NH₃⁹⁺ as an irregular cluster: a lower bound from the local energy of a combination of Slater functions

An electron moves around these fixed nuclei, with positions (x, y, z) in bohr:
  1: charge 7 at (0, 0, 0)
  2: charge 1 at (0.23, −0.05, 0.03)
  3: charge 1 at (0.29, 0.14, 0.01)
  4: charge 1 at (0.01, 0.15, 0.04)
E is the ground-state energy. In atomic units, without the constant repulsion between the nuclei, H = −∇²/2 + V, where V is the sum over the nuclei of −(charge)/(distance from the nucleus). Write Δ for ∇².
A variational calculation with many Gaussians gives E ≈ −36.737 (computed). The task is to prove a lower bound without a basis set.

Terms that are alike share a coefficient, and are written as sums:
  Σ is over all the nuclei
  Σ_A is over nucleus 1
  Σ_C is over nucleus 3
  Σ_D is over nucleus 4
  Σ_K is over the pair (1, 4), 0.16 apart
  Σ_L is over the pair (2, 3), 0.20 apart
  Σ_M is over the pair (1, 2), 0.24 apart
  Σ_N is over the pair (3, 4), 0.28 apart
Inside a sum, a is the electron's distance from the first nucleus and b from the second. So |∇a| = 1 and Δa = 2/a, and c = ∇a·∇b is the cosine of the angle between the directions to the two nuclei. Also r² = x² + y² + z².

For a positive function P, which may have cusps but no kink across a surface, the local energy of φ = P is
  W = Hφ/φ = V − ΔP/(2P).
For any state ψ, integration by parts gives ⟨ψ|H − W|ψ⟩ = ∫|∇ψ − ψ∇φ/φ|²/2 ≥ 0, so E ≥ inf W (Barta's inequality). If P is a linear combination of fixed functions, W ≥ a given bound is one linear constraint on the coefficients for each point, so the best bound comes from linear programs, and needs no integrals. Only a few constraints are active. Adding a multiple of f to P changes W at the rate ((V − W)f − Δf/2)/P. The sum of these rates, weighted by the active constraints' Lagrange multipliers, is the rate at which the best bound starts to change, so it gives the coefficient's sign. The exception is an f that outgrows P far away, as a negative coefficient would then make P negative. Limits are for ε → 0⁺. Where W diverges, the constraint is that its leading coefficient is not negative, and the rates are those of that coefficient. The rates use the printed coefficients. Multipliers and optimized values are only computed. The multipliers add up to 1, apart from those where W diverges, and negligible ones are left out. “Proved” means that P > 0 and W ≥ the bound were verified for all configurations by interval arithmetic on boxes, with 1/r as a coordinate far away, and with each pole bounded through its coefficient. Proved bounds are rounded down, and the gaps and their percentages come from the bounds and E as printed.

Far away, W tends to −k²/2 if P falls off as exp(−kr), so the bound can only approach E if k ≤ √(−2E) ≈ 8.57. Start with equal orbitals on all the nuclei, P = Σ(exp(−7.9a)). At a nucleus, W has a pole with coefficient 7.9/P minus the charge. For one nucleus of each kind:
  nucleus 1: P ≈ 1.524, coefficient −1.816
  nucleus 2: P ≈ 1.454, coefficient 4.433
  nucleus 3: P ≈ 1.392, coefficient 4.675
  nucleus 4: P ≈ 1.496, coefficient 4.281
A negative pole leaves W unbounded below, so this gives no bound.

Each new term comes from a scan of simple ones, with exponents and constants sized from the variational calculation. Every candidate in turn is added, with all the coefficients roughly optimized, and is set aside if that fails or makes them very large. One of the rest is picked by how close its bound comes to the computed E, with a penalty for a long formula. The other candidates shown are sampled afterwards, favouring those that gain, but leaving out any that beat it or nearly tie. Pairs of the candidates shown are tried too, though some may be skipped. A pair is kept only if it looks clearly better than those tried that include the term picked and have no tiny coefficient. The search also tries dropping a term that it added earlier. These tries are reported only when they are adopted.

Round 1. About 150 candidates are tried for a term βf, including these:
  f = x² exp(−15√(0.03 + r²)), Δf = (2 + 225r²x²/(0.03 + r²) + 15r²x²/((0.03 + r²)√(0.03 + r²)) − 105x²/√(0.03 + r²)) exp(−15√(0.03 + r²)).
  f = Σ_A(exp(−7.9a)), Δf = Σ_A((62.41 − 15.8/a) exp(−7.9a)).
  f = Σ_D(a² exp(−7.9a)), Δf = Σ_D((6 − 47.4a + 62.41a²) exp(−7.9a)). It outgrows P far away, so β ≥ 0.
  f = Σ_K((b² − a²) exp(−15b)), Δf = Σ_K((30a²/b − 90b − 225a² + 60ac + 225b²) exp(−15b)).
  f = Σ_N(exp(−1.58a − 6.32b)), Δf = Σ_N((−3.16/a − 12.64/b + 2.4964(17 + 8c)) exp(−1.58a − 6.32b)).
  f = Σ_L((b² − a²) exp(−15b)), Δf = Σ_L((30a²/b − 90b − 225a² + 60ac + 225b²) exp(−15b)).
  f = Σ_K(exp(−1.58a − 6.32b)), Δf = Σ_K((−3.16/a − 12.64/b + 2.4964(17 + 8c)) exp(−1.58a − 6.32b)).
With all the coefficients optimized again:
  f | best β | bound
  x² exp(−15√(0.03 + r²)) | no bound
  Σ_A(exp(−7.9a)) | 14 | −45
  Σ_D(a² exp(−7.9a)) | no bound
  Σ_K((b² − a²) exp(−15b)) | −170 | −242
  Σ_N(exp(−1.58a − 6.32b)) | −1.8 | −128
  Σ_L((b² − a²) exp(−15b)) | no bound
  Σ_K(exp(−1.58a − 6.32b)) | −1.4 | −107
Keep Σ_A(exp(−7.9a)), so that P = Σ(exp(−7.9a)) + β Σ_A(exp(−7.9a)).
With β = 14, E ≥ −44.7 is proved, which leaves a gap of 8.0 to the computed E.
At the optimum, the active constraint is:
  (1) (0.14, 0.06, 0.02), 0.14 from nucleus 2: multiplier 1

Round 2. About 150 candidates are tried for a term γf, including these:
  f = Σ_L((a + b) exp(−3.95a − 3.95b)), Δf = Σ_L((2/a − 7.9(a + b)/a + 2/b − 7.9(a + b)/b − 15.8(1 + c) + 31.205(1 + c)(a + b)) exp(−3.95a − 3.95b)). It outgrows P far away, so γ ≥ 0.
  f = x exp(−15√(0.03 + r²)), Δf = (225r²x/(0.03 + r²) + 15r²x/((0.03 + r²)√(0.03 + r²)) − 75x/√(0.03 + r²)) exp(−15√(0.03 + r²)).
  f = Σ_N(exp(−3.95a − 3.95b)/(a + b)), Δf = Σ_N((−7.9/(a(a + b)) − 7.9/(b(a + b)) + 31.205(1 + c)/(a + b) − 2/(a(a + b)²) − 2/(b(a + b)²) + 15.8(1 + c)/(a + b)² + 4(1 + c)/(a + b)³) exp(−3.95a − 3.95b)).
  f = Σ_C(a exp(−7.9a)), Δf = Σ_C((2/a − 31.6 + 62.41a) exp(−7.9a)). It outgrows P far away, so γ ≥ 0.
  f = Σ_M(exp(−3.95a − 7.9b)), Δf = Σ_M((−7.9/a − 15.8/b + 15.6025(5 + 4c)) exp(−3.95a − 7.9b)).
  f = Σ_K((a + b)² exp(−3.95a − 3.95b)), Δf = Σ_K((4(a + b)/a − 7.9(a + b)²/a + 4(a + b)/b − 7.9(a + b)²/b + 4(1 + c) − 31.6(1 + c)(a + b) + 31.205(1 + c)(a + b)²) exp(−3.95a − 3.95b)). It outgrows P far away, so γ ≥ 0.
With all the coefficients optimized again:
  f | rate at (1) | best γ | bound
  Σ_L((a + b) exp(−3.95a − 3.95b)) | 0.018 | no gain (meaning under about 1% of what is left to gain)
  x exp(−15√(0.03 + r²)) | 0.064 | 43 | −42.5
  Σ_N(exp(−3.95a − 3.95b)/(a + b)) | 5.2 | 0.22 | −44.3
  Σ_C(a exp(−7.9a)) | 0.058 | 2.9 | −44.5
  Σ_M(exp(−3.95a − 7.9b)) | 1.0 | 0.99 | −44.2
  Σ_K((a + b)² exp(−3.95a − 3.95b)) | −0.16 | no gain
Keep x exp(−15√(0.03 + r²)), so that P = Σ(exp(−7.9a)) + β Σ_A(exp(−7.9a)) + γx exp(−15√(0.03 + r²)).
With γ = 40 and β = 9, E ≥ −42.5 is proved, which leaves a gap of 5.8.
At the optimum, the active constraint is:
  (1) (0, 0.08, 0.02), 0.073 from nucleus 4: multiplier 1

Round 3. So far k = 7.9. Try other values in P = Σ(exp(−ka)) + β Σ_A(exp(−ka)) + γx exp(−15√(0.03 + r²)), optimizing the coefficients for each:
  k = 6.1: no bound
  k = 6.8: no bound
  k = 7.4: −44.6
  k = 7.9: −42.5
  k = 8: −42.1
  k = 8.5: −42.6
Keep k = 8, so that P = Σ(exp(−8a)) + β Σ_A(exp(−8a)) + γx exp(−15√(0.03 + r²)).
With γ = 40 and β = 9, E ≥ −42.1 is proved, which leaves a gap of 5.4.
At the optimum, the active constraints are:
  (1) (0.005, 0.083, 0.025), 0.069 from nucleus 4: multiplier 0.95
  (2) (−0.09, 0.08, 0.02), 0.12 from nuclei 1 and 4: multiplier 0.05

Round 4. About 150 candidates are tried for a term δf, including these:
  f = Σ_D(a² exp(−15a)), Δf = Σ_D((6 − 90a + 225a²) exp(−15a)).
  f = Σ_K((a − b)² exp(−4a − 4b)), Δf = Σ_K((4(a − b)/a − 8(a − b)²/a − 4(a − b)/b − 8(a − b)²/b + 4(1 − c) + 32(1 + c)(a − b)²) exp(−4a − 4b)).
  f = Σ_N(a exp(−8b)), Δf = Σ_N((2/a − 16a/b + 64a − 16c) exp(−8b)). It outgrows P far away, so δ ≥ 0.
  f = exp(−15√(0.03 + r²)), Δf = (225r²/(0.03 + r²) + 15r²/((0.03 + r²)√(0.03 + r²)) − 45/√(0.03 + r²)) exp(−15√(0.03 + r²)).
  f = exp(−15√(0.1 + r²)), Δf = (225r²/(0.1 + r²) + 15r²/((0.1 + r²)√(0.1 + r²)) − 45/√(0.1 + r²)) exp(−15√(0.1 + r²)).
  f = Σ_L(a exp(−8b)), Δf = Σ_L((2/a − 16a/b + 64a − 16c) exp(−8b)). It outgrows P far away, so δ ≥ 0.
  f = Σ_M(a² exp(−8b)), Δf = Σ_M((6 − 16a²/b + 64a² − 32ac) exp(−8b)). It outgrows P far away, so δ ≥ 0.
With all the coefficients optimized again:
  f | rates at (1), (2) | weighted sum | best δ | bound
  Σ_D(a² exp(−15a)) | −0.044, 0.015 | −0.041 | −6.9 | −41.8
  Σ_K((a − b)² exp(−4a − 4b)) | −0.36, −0.15 | −0.35 | −21 | −40.4
  Σ_N(a exp(−8b)) | 0.55, 0.54 | 0.55 | 0.52 | −41.9
  exp(−15√(0.03 + r²)) | 0.24, 0.29 | 0.24 | 8.6 | −40.9
  exp(−15√(0.1 + r²)) | −0.0015, 0.030 | 0.000075 | no gain
  Σ_L(a exp(−8b)) | −0.25, −0.11 | −0.24 | no gain
  Σ_M(a² exp(−8b)) | −0.061, −0.027 | −0.059 | no gain
Keep Σ_K((a − b)² exp(−4a − 4b)), so that P = Σ(exp(−8a)) + β Σ_A(exp(−8a)) + γx exp(−15√(0.03 + r²)) + δ Σ_K((a − b)² exp(−4a − 4b)).
With δ = −20, γ = 30 and β = 8, E ≥ −40.5 is proved, which leaves a gap of 3.8.
At the optimum, the active constraints are:
  (1) (0.14, 0.05, 0.01), 0.14 from nucleus 2: multiplier 0.62
  (2) (−0.13, −0.02, 0), 0.13 from nucleus 1: multiplier 0.38
  (3) (0.01 + ε, 0.15, 0.04), on nucleus 4: the coefficient of 1/ε in W, multiplier 0.72

Round 5. About 140 candidates are tried for a term ηf, including these:
  f = Σ_N(b exp(−8a)), Δf = Σ_N((2/b − 16b/a + 64b − 16c) exp(−8a)). It outgrows P far away, so η ≥ 0.
  f = Σ_K(exp(−6.4a − 1.6b)), Δf = Σ_K((−12.8/a − 3.2/b + 2.56(17 + 8c)) exp(−6.4a − 1.6b)).
  f = Σ_M((b − a) exp(−8b)), Δf = Σ_M((−2/a + 2/b − 32 + 16a/b − 64a + 64b + 16c) exp(−8b)).
  f = Σ_C(exp(−8a)), Δf = Σ_C((64 − 16/a) exp(−8a)).
  f = Σ_M((a − b)² exp(−4a − 4b)), Δf = Σ_M((4(a − b)/a − 8(a − b)²/a − 4(a − b)/b − 8(a − b)²/b + 4(1 − c) + 32(1 + c)(a − b)²) exp(−4a − 4b)).
With all the coefficients optimized again:
  f | rates at (1), (2), (3) | weighted sum | best η | bound
  Σ_N(b exp(−8a)) | −0.72, −0.049, −0.030 | −0.49 | no gain
  Σ_K(exp(−6.4a − 1.6b)) | −0.011, 0.40, 0.060 | 0.19 | 2.5 | −40.2
  Σ_M((b − a) exp(−8b)) | 0.95, −0.041, −0.0038 | 0.57 | 2.1 | −39.3
  Σ_C(exp(−8a)) | −0.79, −0.31, −0.030 | −0.63 | −0.43 | −40.2
  Σ_M((a − b)² exp(−4a − 4b)) | −0.24, 0.066, −0.00095 | −0.12 | −21 | −39.0
Keep Σ_M((a − b)² exp(−4a − 4b)), so that P = Σ(exp(−8a)) + β Σ_A(exp(−8a)) + γx exp(−15√(0.03 + r²)) + δ Σ_K((a − b)² exp(−4a − 4b)) + η Σ_M((a − b)² exp(−4a − 4b)).
With η = −20, δ = −18, γ = 12 and β = 8, E ≥ −39.1 is proved, which leaves a gap of 2.4.

Round 6. About 140 candidates are tried for a term ζf, including these:
  f = Σ_A(a exp(−8a)), Δf = Σ_A((2/a − 32 + 64a) exp(−8a)). It outgrows P far away, so ζ ≥ 0.
  f = Σ_K((a² − b²) exp(−15a)), Δf = Σ_K((−90a + 30b²/a + 225a² − 225b² + 60bc) exp(−15a)).
  f = Σ_N((a − b) exp(−8a)), Δf = Σ_N((2/a − 2/b − 32 + 16b/a + 64a − 64b + 16c) exp(−8a)).
  f = Σ_N(exp(−4a − 4b)/(a + b)), Δf = Σ_N((−8/(a(a + b)) − 8/(b(a + b)) + 32(1 + c)/(a + b) − 2/(a(a + b)²) − 2/(b(a + b)²) + 16(1 + c)/(a + b)² + 4(1 + c)/(a + b)³) exp(−4a − 4b)).
With all the coefficients optimized again:
  f | best ζ | bound
  Σ_A(a exp(−8a)) | no gain
  Σ_K((a² − b²) exp(−15a)) | no gain
  Σ_N((a − b) exp(−8a)) | 2.0 | −38.23
  Σ_N(exp(−4a − 4b)/(a + b)) | 0.090 | −38.59
Keep Σ_N((a − b) exp(−8a)), so that P = Σ(exp(−8a)) + β Σ_A(exp(−8a)) + γx exp(−15√(0.03 + r²)) + δ Σ_K((a − b)² exp(−4a − 4b)) + η Σ_M((a − b)² exp(−4a − 4b)) + ζ Σ_N((a − b) exp(−8a)).
With ζ = 1.9, η = −20, δ = −18.6, γ = 11 and β = 9.5, E ≥ −38.27 is proved, which leaves a gap of 1.5.

Round 7. About 140 candidates are tried for a term κf, including these:
  f = x exp(−8√(0.1 + r²))/(0.1 + r²), Δf = (−40x/((0.1 + r²)√(0.1 + r²)) − 10x/(0.1 + r²)² + 64r²x/(0.1 + r²)² + 40r²x/((0.1 + r²)²√(0.1 + r²)) + 8r²x/(0.1 + r²)³) exp(−8√(0.1 + r²)).
  f = Σ_K((a² − b²) exp(−15a)).
  f = Σ_A(a² exp(−20a)), Δf = Σ_A((6 − 120a + 400a²) exp(−20a)).
  f = y exp(−15√(0.03 + r²)), Δf = (225r²y/(0.03 + r²) + 15r²y/((0.03 + r²)√(0.03 + r²)) − 75y/√(0.03 + r²)) exp(−15√(0.03 + r²)).
  f = exp(−15√(0.03 + r²)).
  f = Σ_M(exp(−6.4a − 1.6b)), Δf = Σ_M((−12.8/a − 3.2/b + 2.56(17 + 8c)) exp(−6.4a − 1.6b)).
With all the coefficients optimized again:
  f | best κ | bound
  x exp(−8√(0.1 + r²))/(0.1 + r²) | no gain
  Σ_K((a² − b²) exp(−15a)) | 4.1 | −38.05
  Σ_A(a² exp(−20a)) | 23 | −37.99
  y exp(−15√(0.03 + r²)) | 6.6 | −38.05
  exp(−15√(0.03 + r²)) | 2.1 | −37.90
  Σ_M(exp(−6.4a − 1.6b)) | −0.79 | −38.16
Keep exp(−15√(0.03 + r²)), so that P = Σ(exp(−8a)) + β Σ_A(exp(−8a)) + γx exp(−15√(0.03 + r²)) + δ Σ_K((a − b)² exp(−4a − 4b)) + η Σ_M((a − b)² exp(−4a − 4b)) + ζ Σ_N((a − b) exp(−8a)) + κ exp(−15√(0.03 + r²)).
With κ = 2, ζ = 1.98, η = −18, δ = −18, γ = 12 and β = 9.1, E ≥ −37.94 is proved, which leaves a gap of 1.2.
At the optimum, the active constraints are:
  (1) (0.07, 0.12, −0.1), 0.16 from nucleus 4: multiplier 0.513
  (2) (0.015, 0.163, 0.127), 0.088 from nucleus 4: multiplier 0.21
  (3) (−0.14, 0.01, 0.02), 0.14 from nucleus 1: multiplier 0.16
  (4) (0.036, 0.015, −0.011), 0.041 from nucleus 1: multiplier 0.11
  (5) (0.34, 0.13, 0), 0.052 from nucleus 3: multiplier 0.007

Round 8. About 140 candidates are tried for a term νf, including these:
  f = Σ_K(exp(−6.4a − 1.6b)).
  f = Σ_K((a − b) exp(−8a)), Δf = Σ_K((2/a − 2/b − 32 + 16b/a + 64a − 64b + 16c) exp(−8a)).
  f = Σ_N((a − b)² exp(−4a − 4b)), Δf = Σ_N((4(a − b)/a − 8(a − b)²/a − 4(a − b)/b − 8(a − b)²/b + 4(1 − c) + 32(1 + c)(a − b)²) exp(−4a − 4b)).
  f = y exp(−15√(0.1 + r²)), Δf = (225r²y/(0.1 + r²) + 15r²y/((0.1 + r²)√(0.1 + r²)) − 75y/√(0.1 + r²)) exp(−15√(0.1 + r²)).
  f = z² exp(−8√(0.1 + r²))/(0.1 + r²), Δf = (2/(0.1 + r²) − 56z²/((0.1 + r²)√(0.1 + r²)) − 14z²/(0.1 + r²)² + 64r²z²/(0.1 + r²)² + 40r²z²/((0.1 + r²)²√(0.1 + r²)) + 8r²z²/(0.1 + r²)³) exp(−8√(0.1 + r²)).
  f = Σ_K(b exp(−8a)), Δf = Σ_K((2/b − 16b/a + 64b − 16c) exp(−8a)). It outgrows P far away, so ν ≥ 0.
With all the coefficients optimized again:
  f | rates at (1), (2), (3), (4), (5) | weighted sum | best ν | bound
  Σ_K(exp(−6.4a − 1.6b)) | 0.25, 0.55, 0.27, −0.15, −0.92 | 0.26 | 0.74 | −37.79
  Σ_K((a − b) exp(−8a)) | 0.33, 0.59, 0.032, −1.0, 0.023 | 0.19 | 1.2 | −37.78
  Σ_N((a − b)² exp(−4a − 4b)) | −0.085, 0.26, −0.0067, −0.068, 2.6 | 0.021 | 1.2 | −37.89
  y exp(−15√(0.1 + r²)) | 0.0097, 0.010, 0.0010, −0.00056, −0.00033 | 0.0072 | 44 | −37.69
  z² exp(−8√(0.1 + r²))/(0.1 + r²) | −0.017, 0.029, −0.15, −0.098, −0.085 | −0.038 | no gain
  Σ_K(b exp(−8a)) | −0.19, −0.46, 0.10, −0.49, −0.099 | −0.23 | no gain
Keep y exp(−15√(0.1 + r²)), so that P = Σ(exp(−8a)) + β Σ_A(exp(−8a)) + γx exp(−15√(0.03 + r²)) + δ Σ_K((a − b)² exp(−4a − 4b)) + η Σ_M((a − b)² exp(−4a − 4b)) + ζ Σ_N((a − b) exp(−8a)) + κ exp(−15√(0.03 + r²)) + νy exp(−15√(0.1 + r²)).
With ν = 44, κ = 2.7, ζ = 1.9, η = −18.5, δ = −17.6, γ = 10.5 and β = 9.45, E ≥ −37.72 is proved, which leaves a gap of 0.98.

In all, P = Σ(exp(−8a)) + 9.45 Σ_A(exp(−8a)) + 10.5x exp(−15√(0.03 + r²)) − 17.6 Σ_K((a − b)² exp(−4a − 4b)) − 18.5 Σ_M((a − b)² exp(−4a − 4b)) + 1.9 Σ_N((a − b) exp(−8a)) + 2.7 exp(−15√(0.03 + r²)) + 44y exp(−15√(0.1 + r²))
gives E ≥ −37.72. The gap is 2.7% of the binding energy, −E.